A particle in a polyiamond of 18 triangles

·· ▲A ▼B ▲C ▼D ··
▲E ▼F ▲G ▼H ▲I ▼J
▼K ▲L ▼M ▲N ▼O ▲P
▲Q ▼R ·· ·· ·· ··

These equilateral triangles of side 1 are joined along their common edges. Bound the lowest eigenvalue λ₁ of the continuum −∇² with hard walls. Then enclose the next levels.

Bounds are rounded outwards (lower ones down, upper ones up), and the tabulated levels μ are rounded down. Gaps and ratios come from the printed bounds.

The area is 9√3/2, so Faber–Krahn gives λ₁ ≥ 2.331. Along the three lattice directions, chord lengths ℓ are at most (4, 3, 3) in G, H and M; (3, 3, 3) in F; (4, 3, 2) in C and L. Each chord costs at least π²/ℓ², |∇ψ|² is 2/3 of the three squared derivatives' sum, and no triangle, listed or not, has a smaller Σ1/ℓ² than the first, so λ₁ ≥ (2π²/3)(1/16 + 1/9 + 1/9) ≥ 1.873.

Crouzeix–Raviart functions are linear on each triangle and match only at edge midpoints. Their lowest level μ obeys μu = 16u − 4s, where s sums u over the other edges of an edge's two triangles. By Collatz–Wielandt, the largest s/u for any positive u on the 20 inner edges bounds μ from below:

edge | u | s | s/u ≤
AB | 21 | 37 + 33 = 70 | 3.334
AF | 37 | 21 + 37 + 67 = 125 | 3.379
BC | 33 | 21 + 28 + 61 = 110 | 3.334
CD | 28 | 33 + 61 = 94 | 3.358
CH | 61 | 33 + 28 + 79 + 66 = 206 | 3.378
EF | 37 | 37 + 20 + 67 = 124 | 3.352
EK | 20 | 37 + 30 = 67 | 3.350
FG | 67 | 37 + 37 + 79 + 73 = 226 | 3.374
GH | 79 | 61 + 67 + 73 + 66 = 267 | 3.380
GM | 73 | 67 + 79 + 53 + 48 = 247 | 3.384
HI | 66 | 61 + 79 + 34 + 48 = 222 | 3.364
IJ | 34 | 66 + 48 = 114 | 3.353
IO | 48 | 66 + 34 + 36 + 25 = 161 | 3.355
KL | 30 | 20 + 53 + 27 = 100 | 3.334
LM | 53 | 73 + 30 + 27 + 48 = 178 | 3.359
LR | 27 | 30 + 53 + 8 = 91 | 3.371
MN | 48 | 73 + 53 + 36 = 162 | 3.375
NO | 36 | 48 + 48 + 25 = 121 | 3.362
OP | 25 | 48 + 36 = 84 | 3.360
QR | 8 | 27 | 3.375

So μ ≥ 16 − 4×247/73 = 180/73, from GM. Liu's bound 1/λ₁ ≤ 1/μ + (0.1893h)² allows for what such functions miss on triangles of side h. With h = 1 it gives λ₁ ≥ 2.265. From above, take a continuous piecewise linear ψ with these values on the lattice with h = 1/2, where dots lie on the wall:

         ·   ·   ·   ·   ·
       ·   7   8   4   ·
     ·  11  16  13   ·   ·   ·
   ·  11  19  20  13   5   ·
 ·   7  16  20  17  10   ·
   ·   8  12  12   9   4   ·
     ·   4   ·   ·   ·   ·   ·
   ·   1   ·
 ·   ·   ·

With Σψ² = 3311 and Σψψ′ = 8073 over neighbouring pairs, λ₁ ≤ 32(9933 − 8073)/(9933 + 8073) ≤ 3.306. On finer meshes, the same two methods give:

h | edges | μ | lower | upper | gap/upper | time
1/2 | 94 | 2.8336 | 2.763 | 3.301 | 16% | 10 ms
1/4 | 404 | 2.9454 | 2.926 | 3.104 | 5.7% | 20 ms
1/8 | 1672 | 2.986 | 2.981 | 3.044 | 2.1% | 40 ms
1/16 | 6800 | 3.002 | 3.000 | 3.024 | 0.79% | 0.5 s (also bounding λ₂ to λ₉)

The finest mesh also proves λ₂ ≥ ρ = 6.94. For a normalized trial state u of energy Λ < ρ and a field σ with div σ = −Λu, let η² = ∫|σ − ∇u|². Lehmann–Goerisch gives 1/λ₁ ≤ 1/Λ + ρη²/(Λ²(ρ − Λ)).

degree | triangles | η² | lower | upper Λ | gap/upper | time
2 | 72 | 0.039 | 2.972 | 3.0401 | 2.2% | 10 ms
4 | 72 | 0.0093 | 3.001 | 3.018 | 0.56% | 20 ms
2 | 152, graded | 0.0064 | 3.006 | 3.018 | 0.40% | 20 ms
4 | 232, graded | 4.5×10⁻⁵ | 3.012006 | 3.012086 | 0.0027% | 40 ms

With λ₆ ≥ 14.2 and five trial states of degree 4, the matrix form of the same bound gives:

level | Liu, h = 1/16 | lower | upper | upper over λ₁'s
2 | 6.940 | 6.97480 | 6.97525 | 2.32
3 | 7.460 | 7.47850 | 7.47859 | 2.48
4 | 12.13 | 12.2003 | 12.2025 | 4.05
5 | 13.27 | 13.3358 | 13.3390 | 4.43